Order of two Bloch levels at Γ in a hexagonal lattice with space group P3̄c1

A particle in the infinite continuum has H = −∇² + V, with

V = −0.5 C₁ − 0.1 C₂
C₁ = cos x + cos y + cos(x − y)
C₂ = cos(3x − 2y + z) − cos(3x − y − z) − cos(2x − 3y + z) + cos(2x + y − z) + cos(x − 3y − z) − cos(x + 2y + z)

The coordinates are the phases bᵢ·r of the cell's reciprocal basis, so ∇² = ∂x² + ∂x∂y + ∂y² + 1.5∂z², with energies in units of ħ²b₁²/2m. Reciprocal vectors G = (h, j, l) have integer entries, and |G|² = h² + hj + j² + 1.5l².

At Bloch vector k = (0, 0, 0), sector A is even under (x, y, z) → (−y, −x, z + π), and odd under (−x, −x + y, −z + π). Sector B is even under (y, x, −z + π), and odd under (−y, −x, z + π). Bound their lowest levels, E_A and E_B, and Δ = E_B − E_A.

Bounds are rounded outwards (lower ones down, upper ones up). Percentages and bounds on Δ come from the printed numbers.

Term by term V ≥ −(0.5×3 + 0.1×6) = −2.1, and subdividing the cell proves V ≥ v = −1.51.

Sector A has symmetrized waves of kinetic energy 1, 4, 4.5, …, of which ten are needed.

function | kinetic energy t | mean square
f₁ = sin x − sin y − sin(x − y) | 1 | 3/2
f₂ = sin 2x − sin 2y − sin(2x − 2y) | 4 | 3/2
f₃ = [sin(2x − y) − sin(x − 2y) − sin(x + y)] cos z | 4.5 | 3/4
f₄ = sin(3x − 2y) − sin(3x − y) + sin(2x − 3y) − sin(2x + y) − sin(x − 3y) + sin(x + 2y) | 7 | 3
f₅ = sin(3x − 2y − z) + sin(3x − y + z) − sin(2x − 3y − z) − sin(2x + y + z) − sin(x − 3y + z) − sin(x + 2y − z) | 8.5 | 3
f₆ = sin 3x − sin 3y − sin(3x − 3y) | 9 | 3/2
f₇ = [sin(4x − 2y) − sin(2x − 4y) − sin(2x + 2y)] cos z | 13.5 | 3/4
f₈ = sin(4x − 3y + z) + sin(4x − y − z) − sin(3x − 4y + z) − sin(3x + y − z) − sin(x − 4y − z) − sin(x + 3y + z) | 14.5 | 3
f₉ = sin(5x − 3y − z) + sin(5x − 2y + z) − sin(3x − 5y − z) − sin(3x + 2y + z) − sin(2x − 5y + z) − sin(2x + 3y − z) | 20.5 | 3
f₁₀ = sin(5x − 4y + z) + sin(5x − y − z) − sin(4x − 5y + z) − sin(4x + y − z) − sin(x − 5y − z) − sin(x + 4y + z) | 22.5 | 3

C₁f₁ = −f₁ + (1/2) f₂
C₂f₁ = f₃ − (1/2) f₅ + f₇ − (1/2) f₈
Vf₁ = 0.5 f₁ − 0.25 f₂ − 0.1 f₃ + 0.05 f₅ − 0.1 f₇ + 0.05 f₈
C₁f₂ = (1/2) f₁ − (1/2) f₄ + (1/2) f₆
C₂f₂ = f₃ − (1/2) f₈ + (1/2) f₉ − (1/2) f₁₀
Vf₂ = −0.25 f₁ − 0.1 f₃ + 0.25 f₄ − 0.25 f₆ + 0.05 f₈ − 0.05 f₉ + 0.05 f₁₀

So f₁ has energy θ = 1 + 0.5 = 1.5, and squared couplings (after normalization) w₂ = 0.25² = 0.0625, w₃ = 0.1²/2 = 0.005, w₅ = 0.05²×2 = 0.005, w₇ = 0.1²/2 = 0.005 and w₈ = 0.05²×2 = 0.005. Orthogonal to f₁ and f₂, H ≥ t + v ≥ 4.5 − 1.51 = 2.99. So E = 1.4689 is a lower bound if the Schur complement of H − E on f₁ and f₂ is nonnegative. Each other function lowers that by at most the product of its couplings over t + v − E, which leaves 3/2 × [[a, b], [b, c]], with
a = 0.0311 − 0.005/1.5211 − 0.005/5.5211 − 0.005/10.5211 − 0.005/11.5211 ≥ 0.02599
c = 2.5311 − 0.005/1.5211 − 0.125/4.0211 − 0.0625/6.0211 − 0.005/11.5211 − 0.005/17.5211 − 0.005/19.5211 ≥ 2.48537
|b| = |−0.25 − 0.005/1.5211 − 0.005/11.5211| ≤ 0.25373
As a > 0 and ac ≥ b², E_A ≥ 1.4689. From above, f₁ + u f₂ has energy (1.5 − 0.5 u + 4 u²)/(1 + u²), and u = 0.099 gives E_A ≤ 1.4753.

Sector B starts at t = 1, 1.5, 2.5, …, of which 23 are needed.

function | t | mean square
g₁ = sin x + sin y | 1 | 1
g₂ = sin(x − z) − sin(y + z) | 2.5 | 1
g₃ = sin(2x − y) − sin(x − 2y) | 3 | 1
g₄ = sin(x + y) | 3 | 1/2
g₅ = sin 2x + sin 2y | 4 | 1
g₆ = sin(2x − y − z) + sin(x − 2y − z) | 4.5 | 1
g₇ = cos(x + y) sin z | 4.5 | 1/4
g₈ = sin(2x − z) − sin(2y + z) | 5.5 | 1
g₉ = sin(2x − 2y + z) | 5.5 | 1/2
g₁₀ = sin(2x − 2y − z) | 5.5 | 1/2
g₁₁ = sin(2x + y) + sin(x + 2y) | 7 | 1
g₁₂ = sin(3x − y + z) + sin(x − 3y + z) | 8.5 | 1
g₁₃ = sin(3x − 2y + z) + sin(2x − 3y + z) | 8.5 | 1
g₁₄ = sin(3x − 2y − z) + sin(2x − 3y − z) | 8.5 | 1
g₁₅ = sin(3x − z) − sin(3y + z) | 10.5 | 1
g₁₆ = sin(3x − 3y + z) | 10.5 | 1/2
g₁₇ = sin(4x − 2y + z) + sin(2x − 4y + z) | 13.5 | 1
g₁₈ = cos(2x + 2y) sin z | 13.5 | 1/4
g₁₉ = sin(4x − y + z) + sin(x − 4y + z) | 14.5 | 1
g₂₀ = sin(4x − y − z) + sin(x − 4y − z) | 14.5 | 1
g₂₁ = sin(3x + y − z) − sin(x + 3y + z) | 14.5 | 1
g₂₂ = sin(4x − z) − sin(4y + z) | 17.5 | 1
g₂₃ = sin(3x + 2y − z) − sin(2x + 3y + z) | 20.5 | 1

C₁g₁ = (1/2) g₁ + (1/2) g₃ + g₄ + (1/2) g₅
C₂g₁ = (1/2) g₆ + g₇ − (1/2) g₈ − g₉ + (1/2) g₁₂ + (1/2) g₁₄ − (1/2) g₁₅ − g₁₆ + (1/2) g₁₇ − g₁₈ − (1/2) g₂₀ + (1/2) g₂₁
Vg₁ = −0.25 g₁ − 0.25 g₃ − 0.5 g₄ − 0.25 g₅ − 0.05 g₆ − 0.1 g₇ + 0.05 g₈ + 0.1 g₉ − 0.05 g₁₂ − 0.05 g₁₄ + 0.05 g₁₅ + 0.1 g₁₆ − 0.05 g₁₇ + 0.1 g₁₈ + 0.05 g₂₀ − 0.05 g₂₁
C₁g₄ = (1/2) g₁ + (1/2) g₅ + (1/2) g₁₁
C₂g₄ = −(1/2) g₂ + g₁₀ − (1/2) g₁₃ + (1/2) g₁₉ − (1/2) g₂₂ + (1/2) g₂₃
Vg₄ = −0.25 g₁ + 0.05 g₂ − 0.25 g₅ − 0.1 g₁₀ − 0.25 g₁₁ + 0.05 g₁₃ − 0.05 g₁₉ + 0.05 g₂₂ − 0.05 g₂₃

Here θ = 1 − 0.25 = 0.75, and w₃ = 0.25² = 0.0625, w₄ = 0.5²/2 = 0.125, w₅ = 0.25² = 0.0625, w₆ = 0.05² = 0.0025, w₇ = 0.1²/4 = 0.0025, w₈ = 0.05² = 0.0025, w₉ = 0.1²/2 = 0.005, w₁₂ = 0.05² = 0.0025, w₁₄ = 0.05² = 0.0025, w₁₅ = 0.05² = 0.0025, w₁₆ = 0.1²/2 = 0.005, w₁₇ = 0.05² = 0.0025, w₁₈ = 0.1²/4 = 0.0025, w₂₀ = 0.05² = 0.0025 and w₂₁ = 0.05² = 0.0025. Keeping g₁ and g₄, with E = −0.011 below 1.5 − 1.51:
a = 0.761 − 0.0625/1.501 − 0.0625/2.501 − 0.005/3.001 − 0.0075/4.001 − 0.005/7.001 − 0.0075/9.001 − 0.005/12.001 − 0.005/13.001 ≥ 0.6884
c = 1.5055 − 0.0025/1.001 − 0.0625/2.501 − 0.005/4.001 − 0.0625/5.501 − 0.0025/7.001 − 0.0025/13.001 − 0.0025/16.001 − 0.0025/19.001 ≥ 1.4645
|b| = |−0.25 − 0.0625/2.501| ≤ 0.275
As a > 0 and ac ≥ b², E_B ≥ −0.011. From above, g₁ + u g₄ has energy (0.75 − 0.5 u + 1.5 u²)/(1 + 0.5 u²), and u = 0.22 gives E_B ≤ 0.696.

So far −1.4863 ≤ Δ ≤ −0.7729, which already puts B lower. Now let P project on a sector's n functions of least kinetic energy, listed above or not. Ritz's upper bound ignores the rest. Schur's lower bound keeps the couplings to them, but lowers V to −1.51 among them. Aronszajn's lowers W = V + 1.51 ≥ 0 to WP(PWP)⁻¹PW, and also bounds the second level, which Temple's inequality needs.

sector | n | Ritz (upper) | Schur | Aronszajn | Temple | (upper − best lower)/splitting | time
A | 1 | 1.500 | 1.435 | 1.437 | 1.423 | 7.5% | 2 ms
A | 3 | 1.4733 | 1.4711 | 1.4711 | 1.4663 | 0.26% | 2 ms
A | 7 | 1.4731 | 1.4712 | 1.4712 | 1.4667 | 0.23% | 3 ms
A | 16 | 1.47240 | 1.47142 | 1.47143 | 1.46809 | 0.12% | 3 ms
A | 36 | 1.47155972 | 1.47155950 | 1.47155950 | 1.47155765 | 2.6×10⁻⁵% | 5 ms
B | 1 | 0.75 | −0.02 | −0.02 | no bound | 92% | 2 ms
B | 6 | 0.75 | 0.51 | 0.54 | −0.24 | 25% | 3 ms
B | 16 | 0.6347 | 0.6297 | 0.6299 | 0.5525 | 0.57% | 5 ms
B | 37 | 0.63129 | 0.63046 | 0.63047 | 0.60795 | 0.098% | 8 ms
B | 88 | 0.630566 | 0.630543 | 0.630544 | 0.629607 | 0.0026% | 27 ms
B | 194 | 0.63054522 | 0.63054517 | 0.63054516 | 0.63054174 | 5.9×10⁻⁶% | 85 ms

Hence −0.84101455 ≤ Δ ≤ −0.84101428, and B is lower. Among all the levels at this k (uncertified), E_A is band 9 and E_B is shared by bands 2 and 3.

First-order perturbation theory gives Δ = −0.75. Second order gives 1.5 − 0.0625/3 − 0.005/3.5 − 0.005/7.5 − 0.005/12.5 − 0.005/13.5 ≈ 1.47630 for A, which is provably too high, by about 0.56% of |Δ|. For B it gives 0.75 − 0.1875/2 − 0.0625/3 − 0.005/3.5 − 0.0075/4.5 − 0.005/7.5 − 0.0075/9.5 − 0.005/12.5 − 0.005/13.5 ≈ 0.63009, which is provably too low, by about 0.054% of |Δ|.

Against E_B ≈ 0.630545, at n = 16 the Ritz value, 0.634637, is 0.004092 too high and the Schur bound, 0.629741, is 0.000804 too low. The omitted part of the state has mean kinetic energy 8.6 and mean potential −0.3 (uncertified), where the bound assumes −1.51. Giving every omitted function the least of their kinetic energies, 7, makes the Schur bound 0.627552, which multiplies its error by 3.7. Using the floor −2.1 instead makes the Schur bound 0.629222, which multiplies its error by 1.6.